Charge transfer with four strictly correlated electrons on 7 sites of a simple cubic lattice

A finite lattice model has four electrons, at most one per site. The sites are A (0,0,0), B (0,1,0), C (3,0,0), D (2,1,0), E (3,1,0), F (2,2,0), G (2,1,1). The Coulomb pair energy 60/r is rounded to w = 60, 42, 35, 30, 27, 24, 21, 20, 19 at squared distances r² = 1, 2, 3, 4, 5, 6, 8, 9, 10. For 0 ≤ x ≤ 0.75 the mean occupations are ρ = A 0.4, B 0.6, C 0.25 + x, D 0.7, E 0.6, F 0.45, G 1 − x. A plan is a mixture of configurations (lists of occupied sites) with these means, and V(x) is the least mean repulsion of any plan.

The pair energies are
   B  C  D  E  F  G
A 60 20 27 19 21 24
B    19 30 20 27 27
C       42 60 27 35
D          60 60 60
E             42 42
F                42

Lower bounds. For a potential u on the sites, let c be the least of repulsion minus summed u over the 35 configurations. Averaging over a plan gives V(x) ≥ c + Σ u_i ρ_i(x), a line of slope u_C − u_G. Each u below is optimal at the stated x, and a configuration that attains c is in brackets.
1. At x = 0, u = (15, 25, 0, 70, 26, 31, 39) has c = 228 − 149 = 79 (ABDG) and Σuρ = 138.55 − 39x, so V ≥ 217.55 − 39x.
2. At x = 0.75, u = (0, 8, 15, 46, 36, 10, 18) has c = 216 − 90 = 126 (ABDE) and Σuρ = 84.85 − 3x, so V ≥ 210.85 − 3x.
3. Lines 1 and 2 cross at x ≈ 0.19, where u = (0, 8, 15, 56, 41, 15, 23) has c = 216 − 105 = 111 (ABDE) and Σuρ = 102.1 − 8x, so V ≥ 213.1 − 8x.
4. Lines 1 and 3 cross at x ≈ 0.14, where u = (14, 22, 0, 70, 26, 29, 37) has c = 216 − 132 = 84 (ABDE) and Σuρ = 133.45 − 37x, so V ≥ 217.45 − 37x.

Upper bounds. At both ends, and wherever the highest line changes, a plan attains it:
x = 0: 0.3 BDEG + 0.25 AEFG + 0.25 BCDG + 0.15 ADFG + 0.05 BEFG costs 0.3·239 + 0.25·190 + 0.25·213 + 0.15·234 + 0.05·200 = 217.55.
Lines 1 and 4, x = 0.1/2 = 0.05: 0.3 AEFG + 0.3 BDEG + 0.25 BCDG + 0.1 ADFG + 0.05 BCDF costs 0.3·190 + 0.3·239 + 0.25·213 + 0.1·234 + 0.05·205 = 215.6.
Lines 4 and 3, x = 4.35/29 = 0.15: 0.3 AEFG + 0.3 BDEG + 0.25 BCDG + 0.1 ACDF + 0.05 BCDF costs 0.3·190 + 0.3·239 + 0.25·213 + 0.1·197 + 0.05·205 = 211.9.
Lines 3 and 2, x = 2.25/5 = 0.45: 0.3 AEFG + 0.3 BCDE + 0.25 BCDG + 0.1 ACDF + 0.05 BCDF costs 0.3·190 + 0.3·231 + 0.25·213 + 0.1·197 + 0.05·205 = 209.5.
x = 0.75: 0.4 ACDF + 0.3 BCDE + 0.25 BCEG + 0.05 BCEF costs 0.4·197 + 0.3·231 + 0.25·203 + 0.05·195 = 208.6.
Mixing neighbouring plans attains it in between, so V is exact throughout. Its greatest sag below its end-to-end chord is 3.86, and relative to that the largest gap was 34% with 2 lines and 4.8% with 3.

At a kink two potentials are optimal, so their difference stops a combination of counts n from fluctuating:
x | slope | in every optimal plan
0.05 | −39 → −37 | 3n(B) + 2n(FG) + n(A) = 5, and also n(BFG) = 2
0.15 | −37 → −8 | n(CE) = 1
0.45 | −8 → −3 | n(ABC) − n(D) = 1
For any bias b between −37 and −8, V(x) − bx is least at x = 0.15.